A band-filling lower bound for the Kondo lattice model on the square lattice of columnar dimers at n = 1

Spin-½ electrons move on an infinite two-dimensional lattice with sites A and B in each cell. Each site i also has a localized spin ½, labelled i′. Each cell's bonds, with the far end's cell offset in brackets, are of three types:
  α (dimers): A–B, with t = 1
  β (between dimers): B–A(1,0), with t = 0.8
  γ (between dimers): A–A(0,1), B–B(0,1), with t = 0.8
Each site has four bonds.

  H = −Σ_bonds t T_ij + Σ_sites J_K S_i·S_i′,

with T_ij = Σ_σ (c†_iσ c_jσ + h.c.), n_i = n_i↑ + n_i↓ and S_i the spin at i. Here J_K = 1. There is n = 1 electron per site, and e is the ground-state energy per site. How well does Pauli's principle for composite fermions bound e?

Bounds are rounded outwards (lower ones down, upper ones up). Gaps and percentages come from the printed numbers.

All sites are equivalent, so a ground state averaged over lattice symmetries and spin rotations has ⟨n_iσ⟩ = 1/2. Let F_i = (S_i′·σ)c_i, with σ the Pauli matrices, and y = S_i·S_i′. Summed over spin, c†F = 2y and F†F = (3/4)n_i − 2y. The mean anticommutators are 1 for c and 3/4 − 2⟨y⟩ for F, with no cross term, and ⟨y⟩ ≥ −3/4 makes the latter at most 9/4. For any μ and λ, H − (μ − 3λ/4)N is a quadratic form in (c, F), and each level ε of the hopping matrix gives it the block [[ε − μ, 0.25 + λ/2], [0.25 + λ/2, λ]]. Since 0 ≤ A†A ≤ {A, A†} for any sum A of these operators, the matching block of occupations lies between 0 and diag(1, 9/4). Its least energy f is the sum of the negative eigenvalues of that diagonal matrix times the form's block. They solve E² − τE + D = 0, with τ the product's trace and D its determinant. With both spins,
  e ≥ μ − 0.75λ + 2 avg f(ε),
where avg is the mean over the levels.

At wave vector k the levels solve ε² + (3.2 cos k₂)ε − 0.36 − 1.6 cos k₁ + 1.28 cos 2k₂ = 0. Let w sum the products of t over the walks of j steps from A to each site. By j:
    1: 1 on B; 0.8 on B(−1,0), A(0,−1), A(0,1). Σw² = 2.92.
    2: 2.92 on A; 1.6 on B(0,−1), B(0,1); 1.28 on B(−1,−1), B(−1,1); 0.8 on A(−1,0), A(1,0); 0.64 on A(0,−2), A(0,2). Σw² = 19.0224.
    3: 6.12 on B; 5.472 on A(0,−1), A(0,1); 5.184 on B(−1,0); 1.92 on A(−1,−1), A(−1,1), B(0,−2), B(0,2), A(1,−1), A(1,1); 1.536 on B(−1,−2), B(−1,2); 0.8 on B(1,0); 0.64 on B(−2,0); 0.512 on A(0,−3), A(0,3). Σw² ≈ 152.62.
    4: 19.0224 on A; 13.44 on B(0,−1), B(0,1); 11.6736 on B(−1,−1), B(−1,1); 8.768 on A(−1,0), A(1,0); 7.936 on A(0,−2), A(0,2); 3.072 on 4 sites; 2.56 on B(1,−1), B(1,1); 2.048 on 4 sites; 1.6384 on B(−1,−3), B(−1,3); 0.64 on A(−2,0), A(2,0); 0.4096 on A(0,−4), A(0,4). Σw² ≈ 1349.5.
The moment M_j = avg ε^j is (−1)^j w at the start, and M_2j = Σw². So M_2 = 2.92, M_4 = 19.0224, M_6 ≈ 152.62 and M_8 ≈ 1349.5, and odd ones vanish. Numbers marked ≈ are rounded from exact fractions, which the later steps use.

A site's |t| add up to 3.4, so x = ε/3.4 lies in [−1, 1], and any polynomial p(x) ≤ f there gives a bound. It suffices that p ≤ 0, p ≤ τ and p² − τp + D ≥ 0, which exact root isolation confirms. The mean of x^j is M_j/3.4^j, shown rounded where it is long.
  μ = −0.1, λ = 0: τ = ε + 0.1, D = −0.140625, p = −1.547x² + 1.609x − 0.494, and −0.1 + 2(−0.494 − 1.547 × 73/289) gives e ≥ −1.8696.
  μ = −0.1, λ = 0: τ = ε + 0.1, D = −0.140625, p = 0.886x⁴ + 0.075x³ − 2.174x² + 1.576x − 0.404, and −0.1 + 2(−0.404 − 2.174 × 73/289 + 0.886 × 0.14235) gives e ≥ −1.7541.
  μ = −0.1, λ = 0.1: τ = ε + 0.325, D = 0.225ε − 0.18, p = −1.471x⁶ + 0.362x⁵ + 2.898x⁴ − 0.455x³ − 2.875x² + 1.819x − 0.311, and −0.175 + 2(−0.311 − 2.875 × 73/289 + 2.898 × 0.14235 − 1.471 × 0.098799) gives e ≥ −1.7151.
For the last, with each entry rounded from its exact value:
ε | τ | D | roots | f | p
−3.4 | −3.075 | −0.945 | −3.357, 0.282 | −3.357 | −3.485
−2.55 | −2.225 | −0.754 | −2.524, 0.299 | −2.524 | −2.531
−1.7 | −1.375 | −0.563 | −1.705, 0.330 | −1.705 | −1.736
−0.85 | −0.525 | −0.371 | −0.926, 0.401 | −0.926 | −0.928
0 | 0.325 | −0.180 | −0.292, 0.617 | −0.292 | −0.311
0.85 | 1.175 | 0.011 | 0.010, 1.165 | 0 | −0.032
1.7 | 2.025 | 0.203 | 0.105, 1.920 | 0 | −0.008
2.55 | 2.875 | 0.394 | 0.144, 2.731 | 0 | −0.015
3.4 | 3.725 | 0.585 | 0.164, 3.561 | 0 | −0.033

Upper bounds come from trial states. Uncorrelated sites, filled at random so as to minimize just the on-site terms, have energy −0.75. A Fermi sea among frozen local spins (hardly any net spin) gives e ≤ −1.4391. Separate strips holding 3/4 of the bonds, in matrix-product states of bond dimension 120, give e ≤ −1.3882. A gap is the distance from a lower bound to −1.4391, relative to the energy −0.75 + 1.4391 = 0.6891 gained over the uncorrelated sites.

Higher degrees use longer walks:
highest degree allowed | μ | λ | lower bound | gap | seconds
2 | −0.1 | 0 | −1.8696 | 62% | 0.2
4 | −0.1 | 0 | −1.7541 | 46% | 0.2
6 | −0.1 | 0.1 | −1.7151 | 40% | 0.2
8 | −0.05 | 0.03 | −1.6678 | 33% | 0.2
12 | −0.06 | 0.03 | −1.6577 | 32% | 0.3
16 | −0.07 | 0.04 | −1.6555 | 31% | 0.5
24 | −0.06 | 0.04 | −1.6550 | 31% | 0.7

Bounding the two parts of H separately gives −1.4029 for the free band (at degree 24) and −0.75 for the on-site term, or −2.1529 together, a gap of 104%. The table's last row closes 70% of that. With λ = 0, which leaves out the identity for F†F, degree 24 gives −1.6710 in place of −1.6550.

Anderson's bound instead spreads one cell of H over equivalent terms of an operator h on the sites A00 B00 B01 A10, numbered from 1, and takes its lowest level over all particle numbers. Sites are named by position, so B10 is site B of cell (1,0). The best weights round to
  h = −T_12 − 0.8 T_24 − 1.6 T_23 + 2 S_2·S_2′.
With 0, 1, 2, … electrons the lowest levels are about 0.00, −2.93, −4.217, −4.217, −4.217, −4.217, −4.217, −2.93, 0.00. The proved minimum gives e ≥ −4.2171/2 ≥ −2.1086.
Below, J_K varies, and new upper bounds are from mean-field states or uncorrelated sites.
J_K | separate parts | degree 24 | cluster | upper bound
0.25 | −1.5904 | −1.4261 | −2.0525 | −1.3955
0.5 | −1.7779 | −1.4798 | −2.0624 | −1.4059
1 | −2.1529 | −1.6550 | −2.1086 | −1.4391
2 | −2.9029 | −2.1405 | −2.3467 | −1.5395
4 | −4.4029 | −3.3727 | −3.3857 | −3.0000
The cluster never beats the degree-24 bound here.

Result: −1.6550 ≤ e ≤ −1.4391, a gap of 31%. The lower bound comes from band filling at degree 24, by a separate certificate that is not shown.